Stretching zero-point energy of the phosphonium ion

Consider the 4 bonds of the phosphonium ion (SMILES [PH4+]), leaving out all other motion: 1, 2, 3 and 4 are P–H (1.408 Å, a = 1.6 Å⁻¹). With Δrᵢ a bond's extension and aᵢ its Morse parameter, let xᵢ = aᵢΔrᵢ ∈ ℝ, pᵢ = −i∂/∂xᵢ and yᵢ = 1 − exp(−xᵢ). Wilson's kinetic matrix and B3LYP/def2-SVP force constants, rounded and without couplings under 0.4%, give symmetric matrices g and f. In cm⁻¹, H = p·gp + y·fy, with

p·gp = 44.2(p₁² + p₂² + p₃² + p₄²) − 0.93(p₁p₂ + p₁p₃ + p₁p₄ + p₂p₃ + p₂p₄ + p₃p₄),
y·fy = 36300(y₁² + y₂² + y₃² + y₄²).

Bound its lowest eigenvalue E. All claims are about this model, not about experiment.

Bounds, including any figure marked "at least" or "at most", are rounded outwards (lower ones down, upper ones up); within lower bounds, ε and d·η/2 are rounded up, and the bonds' energies down, while the full N is shrunk slightly. The percentages below come from the printed numbers.

Uncoupled, each bond would be a Morse oscillator with energy √(gᵢᵢfᵢᵢ) − gᵢᵢ/4, in all 4·1255.6228 = 5022.4912. Since |2gᵢⱼpᵢpⱼ| ≤ ε(gᵢᵢpᵢ² + gⱼⱼpⱼ²) for ε = |gᵢⱼ|/√(gᵢᵢgⱼⱼ), and likewise for f, paying for the cross terms leaves the shares (0.967, 0.967, 0.967, 0.967) of the gᵢᵢ and (1, 1, 1, 1) of the fᵢᵢ. So E ≥ 4·1234.91 = 4939.64, and with one quantum in bond 1 the next level is at least 7345.35.

Completing a square with any vector field F(x) gives p·gp ≥ div F − F·g⁻¹F. Take F = N(y − η) for a matrix N with diagonal d, so that div F = Σdᵢ(1 − yᵢ), and put η = f⁻¹d/2. What remains is a quadratic form, and

E ≥ tr N − d·η/2 whenever f − Nᵀg⁻¹N ⪰ 0.

For N = diag(1246.5, 1246.5, 1246.5, 1246.5) that matrix has the pivots 1140, 1010, 758, 5.52, and E ≥ 4986 − 42.81. The choice N = √(gf) makes the matrix vanish. Its trace is half the sum of the harmonic frequencies 2493.0, 2546.6, 2546.6, 2546.6, which before their rounding is at least 5066.4786. It has d = (1266.62, 1266.62, 1266.62, 1266.62) and η = (0.0174, 0.0174, 0.0174, 0.0174), whose unrounded values give d·η/2 ≤ 44.1963. A rounded version that passes the test exactly is N = [1266.61, −6.7, −6.7, −6.7; −6.7, 1266.61, −6.7, −6.7; −6.7, −6.7, 1266.61, −6.7; −6.7, −6.7, −6.7, 1266.61], which gives 5022.244.

From above, take the product of exp(−bᵢ(1 − mᵢ)xᵢ + bᵢyᵢ), with b = (28.66, 28.66, 28.66, 28.66) and means ⟨y⟩ = m = (0.0174, 0.0174, 0.0174, 0.0174). Its energy is 2489.460 (kinetic) + 2489.070 (variances) + 43.961 (m·fm). Ritz's method multiplies it by polynomials in y. Each distance below is to the best opposite bound, 5022.283620 or 5022.283621, relative to the anharmonic correction 44.1963.

method | bound | distance | time
N diagonal | ≥ 4943.19 | 179% | 20 ms
N full (16 entries) | ≥ 5022.2823 | 0.0030% | 3 ms
degree 0 (1 function) | ≤ 5022.50 | 0.49% | 20 ms
degree 2 (15 functions) | ≤ 5022.2862 | 0.0058% | 20 ms
degree 4 (70 functions) | ≤ 5022.283623 | 6.8×10⁻⁶% | 30 ms
degree 6 (210 functions) | ≤ 5022.283621 | 2.3×10⁻⁶% | 60 ms

Temple's inequality, with the variance 8.666×10⁻⁵ at degree 6 and the next level's bound 7345.35, gives E ≥ 5022.283620. That beats the full N. So 5022.283620 ≤ E ≤ 5022.283621 for the phosphonium ion, and the uncoupled value is too high by at least 0.20.

Relative to the diagonal, bonds 1 and 2 are coupled by −0.011 in g and 0 in f, and their y's have correlation −0.005 in the Ritz state. Ignoring it in every pair costs at most 80 from below (N diagonal) and at most 0.22 from above (a product).

For other masses, recalculate the full N, and the Ritz value at degree 6 with b and m adapted to the new g. A deuteron on bond 1 makes g₁₁ = 22.81 and 4670.8380 ≤ E ≤ 4670.8395.

Gaps and ratios use the printed bounds unless stated. Intermediate decimals and uncertified values are each rounded from full precision. The final lower bound is from Temple's inequality. The rounded N that is printed proves less.